16 s and d bosons between the U(5), O(6) and SU(3) limits: the lowest L = 0 level

In the interacting boson model of a nucleus, 16 bosons occupy one s and five d states. With n_d the number of d bosons, d̃_m = (−1)^m d_(−m) and T_k = [d† × d̃] coupled to rank k,
H = 55 n_d − Q·Q, Q = d†s + s†d̃ − 0.2 (√7/2) T₂,
in units of the quadrupole strength. Bound E, the lowest energy with angular momentum L = 0.

After allowing for any numerical error, bounds are rounded outwards (lower ones down, upper ones up), and gaps come from the printed numbers. In the pair matrices, diagonal elements are rounded down, and the others away from zero.

Q = 0.8 Q′ + 0.2 Q″ mixes generators of O(6) and SU(3), so Q·Q = 0.8 Q′·Q′ + 0.2 Q″·Q″ − 0.28 T₂·T₂. In the labels σ of O(6) and τ of O(5), Q′·Q′ = σ(σ + 4) − τ(τ + 3), while Q″·Q″ = C/2 − 3L(L + 1)/8 with the SU(3) Casimir C = λ² + μ² + λμ + 3λ + 3μ, and T₂·T₂ = [4n_d(n_d + 5) − 4τ(τ + 3) + L(L + 1)]/14. So at L = 0, H = f − 0.8 σ(σ + 4) − 0.1 C, with f = 55.4 n_d + 0.08 n_d² + 0.72 τ(τ + 3), and E is at least the sum of the parts' minima. This L allows τ = 0, 3, 6, 9, 12, … with n_d = τ, τ + 2, …, and f is least at n_d = 0, τ = 0. With σ ≤ 16 and C ≤ 32·35 (at λ = 32, μ = 0), E ≥ 0 − 256 − 112 ≥ −368.00. The first two parts both conserve τ, and together are tridiagonal in n_d, since σ(σ + 4) = 16·20 − P†P with P = d̃·d̃ − s². At τ = 0 the diagonal is (−64, 8.72, 94.88, 194.48, 307.52, 434, 573.92, 727.28, 894.08) and the off-diagonal −0.8·(√2400, √5096, √7128, √7920, √7280, √5400, √2856, √608), with no eigenvalue below −84.89. Next, τ = 3 has none below 26.22, τ = 6 none below 173.65 and τ = 9 none below 351.46, nor do the remaining τ. So E ≥ −84.89 − 112 ≥ −196.89.

H is also a sum over 120 pairs, once one-body terms are shared among 15 partners. On the pair states (s², d²) of spin 0, (sd, d²) of spin 2 and d² of spin 4, the pair Hamiltonian, rounded so that its lowest eigenvalues can only fall, is [−0.6667, −4.4722; −4.4722, 7.0506], [1.262, 0.7484; 0.7484, 7.2206] and 7.1506, with lowest eigenvalues ≥ −2.7149, 1.1694 and 7.1506. So E ≥ 120·(−2.7149) ≥ −325.79. Fixing ⟨L·L⟩ = 0 gives −200.33. That optimum is no state, since its unrounded moments give ⟨|d†s − s†d̃|²⟩ ≈ −143 and ⟨T₃·T₃⟩ ≈ −11.

Squares of one-body operators can't be negative, so they can be subtracted from H first, as can any multiple of L·L, which vanishes in this sector. The best choice, rounded, is O₁†·O₁ + 4.8693 T₃·T₃ + 0.67357 L·L, with O₁ = −0.4479 d†s + 1.0695 s†d̃ + 0.3873 (√7/2) T₂. The pair matrices become [−0.8005, −2.3299; −2.3299, 26.6072], [−0.967, 0.298; 0.298, 1.9484] and −0.9971, with lowest eigenvalues ≥ −0.9972, −0.9972 and −0.9971. So E ≥ 120·(−0.9972) ≥ −119.67. Unrounded, the bound is −119.65. Reoptimized, it falls to −153.00 without the squares of rank 2 and −120.85 without T₃·T₃, while any other one kind can be left out to these digits.

The lowest L = 0 states of the three symmetry limits, and diagonalization (915 states), give upper bounds. The relaxations' moments are uncertified.
source | bound on E | ⟨n_d⟩ | ⟨n_d²⟩ | ⟨Q·Q⟩
U(5) vibrator | ≤ −79.99 | 0 | 0 | 80.00
O(6) γ-soft rotor | ≤ 66.45 | 7.06 | 54.26 | 321.79
SU(3) rotor | ≤ 251.33 | 10.32 | 110.34 | 316.42
diagonalization | ≤ −117.71 | 1.08 | 3.12 | 177.18
with squares (40 ms) | ≥ −119.65 | 1.23 | 3.62 | 187.45
pairs and L·L (20 ms) | ≥ −200.33 | 1.64 | 26.25 | 290.56
So −119.65 ≤ E ≤ −117.71, with the lower bound from the unrounded squares, which aren't printed. Relative to the quadrupole energy 177.18, the gaps are 141% for the separate Casimirs, 45% for the tridiagonal bound, 47% for pairs with ⟨L·L⟩ fixed and 1.1% with squares.

Two lower bounds and the upper bound, for even L up to 8:
L | tridiagonal | with squares | E ≤
0 | −196.89 | −119.65 | −117.71
2 | −163.95 | −115.28 | −91.54
4 | −125.41 | −102.79 | −59.02
6 | −81.79 | −82.89 | −20.83
8 | −33.44 | −55.74 | 22.50
E(2) − E(0) lies between 2.43 and 28.11, and the ratio [E(4) − E(0)]/[E(2) − E(0)] between 0.57 and 24.16.